Slicing a planar region

(a) A particle is confined by hard walls to |x| < 1 and 0 < y < w, where w = 1/2 + x/8 − x²/4. Enclose the lowest eigenvalue E₀ of −∇².
(b) As in (a), with w = 1 + x/4 − x²/2.

Bounds are rounded outwards (lower ones down, upper ones up), and the constants 5.78 and 49/5 are rounded down. Gaps and percentages come from the rounded numbers as printed.

(a) As
  33/64 − w = 1/64 − x/8 + x²/4 = (1/4)(x − 1/4)² ≥ 0
the region fits in a rectangle, and E₀ ≥ π²(1/4 + 4096/1089) = 17473π²/4356 > 39.58. The region's area is 1 − 1/6 = 5/6, so by Faber–Krahn, with the unit disc's level above 5.78, E₀ ≥ 5.78π/(5/6) = 867π/125 > 21.79.

Each vertical slice costs at least π²/w², and π² > 49/5. So for any f(x) > 0, E₀ ≥ inf U with U = 49/(5w²) − f″/f.

f = (1 − x²)e^(x/2) has −f″/f = −(7 + x)/(4(x − 1)), and
  (1 − x)(4 + x − 2x²)²(U − 39) = 156/5 − 1486x/5 + 3491x²/4 − 1759x³/4 − 306x⁴ + 157x⁵ = (x − 1/5)²[(1 − x)[(1 + x)(1216/5 − 157x) + 38631/100] + 4911/250] + 16(x − 1/2)² + (15423/12500 + 97x/500) ≥ 0
so E₀ ≥ 39.

f = e^(3x/2 − 3x²) has −f″/f = 15/4 + 18x − 36x², and
  (4 + x − 2x²)²(U − 171/4) = 16/5 − 24x + 153x² − 402x³ + 312x⁴ + 216x⁵ − 144x⁶ = (x − 1/3)²(x − 1/6)²[(1 + x)(216 − 144x) + 220] + 751/405 ≥ 0
so E₀ ≥ 171/4 = 42.75.

The state g(x)√(2/w) sin(πy/w) has the energy ∫[g′² + π²g²/w² + (π²/3 + 1/4)g²w′²/w²] and the squared norm ∫g², if g(±1) = 0. For g = 2(1 + x)³(1 − x)²w = 1 + 5x/4 − 9x²/4 − 3x³ + 3x⁴/2 + 9x⁵/4 − x⁶/4 − x⁷/2,
  ∫g′² = 25/8 − 3/2 + 441/20 − 647/14 + 305/8 − 153/11 + 49/26 = 17824/5005
  ∫g²/w² = 8 − 8 + 16/5 + 16/7 − 8/3 + 8/11 = 4096/1155
  ∫g²w′²/w² = 1/8 − 1/8 + 9/20 − 31/28 + 31/24 − 63/88 + 2/13 = 1088/15015
  ∫g² = 2 − 47/24 + 9/40 + 59/28 − 91/36 + 117/88 − 35/104 + 1/30 = 39296/45045
so E₀ ≤ [17824/5005 + 272/15015 + π²(4096/1155 + 1088/45045)]/(39296/45045) < 44.50.

So 42.75 ≤ E₀ ≤ 44.50, a gap of 4.0% of E₀ itself. Numerically (uncertified) E₀ ≈ 44.174. On the same scale the lower bounds 39.58, 21.79, 39.00 and 42.75 miss it by 10%, 51%, 12% and 3.2%, and the upper by 0.74%.

(b) As
  33/32 − w = 1/32 − x/4 + x²/2 = (1/2)(x − 1/4)² ≥ 0
the region fits in a rectangle, and E₀ ≥ π²(1/4 + 1024/1089) = 5185π²/4356 > 11.74. The region's area is 2 − 1/3 = 5/3, so by Faber–Krahn, with the unit disc's level above 5.78, E₀ ≥ 5.78π/(5/3) = 867π/250 > 10.89.

f = (1 − x²)e^(x/2) has −f″/f = −(7 + x)/(4(x − 1)), and
  (1 − x)(4 + x − 2x²)²(U − 227/20) = 16/5 − 48x + 1184x²/5 − 678x³/5 − 424x⁴/5 + 232x⁵/5 = (x − 1/10)²[(1 − x)[(1 + x)(1888/25 − 232x/5) + 13096/125] + 6896/625] + 16(x − 257/1000)² + 23/100 ≥ 0
so E₀ ≥ 227/20 = 11.35.

f = e^(2x/3 − 3x²/2) has −f″/f = 23/9 + 4x − 9x², and
  (4 + x − 2x²)²(U − 12) = 256/45 − 104x/9 + 89x²/3 − 848x³/9 + 731x⁴/9 + 52x⁵ − 36x⁶ = (x − 1/2)²[(36/25)(x + 25/9)² + x²(1 + x)(52 − 36x) + 11876x²/225] + (131/45 − 22x/9) ≥ 0
so E₀ ≥ 12.

For g = (1 + x)²(1 − x)w = 1 + 5x/4 − 5x²/4 − 7x³/4 + x⁴/4 + x⁵/2,
  ∫g′² = 25/8 − 55/12 + 461/40 − 101/14 + 25/18 = 1336/315
  ∫g²/w² = 2 − 2/3 − 2/5 + 2/7 = 128/105
  ∫g²w′²/w² = 1/8 − 1/24 + 3/8 − 31/56 + 2/9 = 8/63
  ∫g² = 2 − 5/8 − 37/40 + 59/56 − 3/8 + 1/22 = 452/385
so E₀ ≤ [1336/315 + 2/63 + π²(128/105 + 8/189)]/(452/385) < 14.25.

So 12.00 ≤ E₀ ≤ 14.25, a gap of 16% of E₀ itself. Numerically (uncertified) E₀ ≈ 13.926. On the same scale the lower bounds 11.74, 10.89, 11.35 and 12.00 miss it by 16%, 22%, 18% and 14%, and the upper by 2.3%.